Handy–Bessis bounds for the potential 1/r³ + 0.5r + r⁴ (three dimensions, ℓ = 2)

A particle in three dimensions has H = ½p² + V(r), with V = 1/r³ + 0.5r + r⁴ and ħ = m = 1. Its angular momentum is ℓ = 2. Bound the lowest level of this sector, E₀.

Bounds, including derived ones, are rounded outwards (lower ones down, upper ones up). Widths and widening factors come from the printed numbers.

The reduced radial function u obeys −0.5u″ + Uu = Eu, with U = r⁻³ + 3r⁻² + 0.5r + r⁴, and vanishes at the origin faster than any power. The lowest state has no node, so μₜ = ∫rᵗu dr are the moments of a positive measure. For a test function h, (H − E)h = R with
  R = −0.5h″ + (r⁴ + 0.5r + 3r⁻² + r⁻³ − E)h.
At E = E₀, ∫Ru dr = 0. Taking h = rᵗ for any integer t gives
  μₜ₊₄ + 0.5μₜ₊₁ − Eμₜ − 0.5(t + 2)(t − 3)μₜ₋₂ + μₜ₋₃ = 0
With μ₀ = 1, in terms of E, μ₁, μ₋₁, μ₂, μ₋₂, μ₃ and μ₋₃,
  μ₄ = E − 0.5μ₁ − 3μ₋₂ − μ₋₃
  μ₋₄ = −0.5 + Eμ₋₁ − μ₃ − 2μ₋₃
  μ₅ = Eμ₁ − 3μ₋₁ − 0.5μ₂ − μ₋₂
  μ₋₅ = −0.5μ₋₁ − μ₂ + Eμ₋₂

Their Hankel matrix must be positive, also when weighted by r. Where that fails, some h has R > 0, which the integral above forbids at E₀. The table has the best bounds found as more moments are used, each with an exactly checked h. Diagonalization guides the search for E. The interval's width is relative to the first excitation energy in this sector, E₁ − E₀ ≈ 6.66.

moments | matrix size | E₀ | width | seconds
r⁻⁵ to r³ | 5 | ≥ 4.3 | — | 0.02
r⁻⁶ to r⁴ | 6 | ≥ 5.5 | — | 0.02
r⁻⁷ to r⁵ | 7 | ≥ 5.6 | — | 0.03
r⁻⁸ to r⁶ | 8 | ≥ 6.1 | — | 0.04
r⁻⁹ to r⁷ | 9 | [7.5, 42.1] | 5.2 | 0.08
r⁻¹¹ to r⁹ | 11 | [7.6, 8.78] | 0.18 | 0.09
r⁻¹³ to r¹¹ | 13 | [8.31, 8.70] | 0.059 | 0.1
r⁻¹⁵ to r¹³ | 15 | [8.34, 8.426] | 0.013 | 0.2
r⁻¹⁷ to r¹⁵ | 17 | [8.393, 8.409] | 0.0024 | 0.3
r⁻²¹ to r¹⁹ | 21 | [8.39872, 8.39923] | 7.7×10⁻⁵ | 0.6

With moments from r⁻¹³ to r¹¹: leaving out the matrix weighted by r widens the interval to [7.3, 12.1], by a factor of 12.

Let E* be the lowest level for ℓ = 3. With test functions h,
  R = −0.5h″ + (r⁴ + 0.5r + 6r⁻² + r⁻³ − E)h
  μₜ₊₄ + 0.5μₜ₊₁ − Eμₜ − 0.5(t + 3)(t − 4)μₜ₋₂ + μₜ₋₃ = 0
  μ₄ = E − 0.5μ₁ − 6μ₋₂ − μ₋₃
  μ₋₄ = −0.5 + Eμ₋₁ − μ₃ − 5μ₋₃
  μ₅ = Eμ₁ − 6μ₋₁ − 0.5μ₂ − μ₋₂
Moments from r⁻²¹ to r¹⁹ put E* in [10.72758, 10.72840], and E* − E₀ in [2.32835, 2.32968].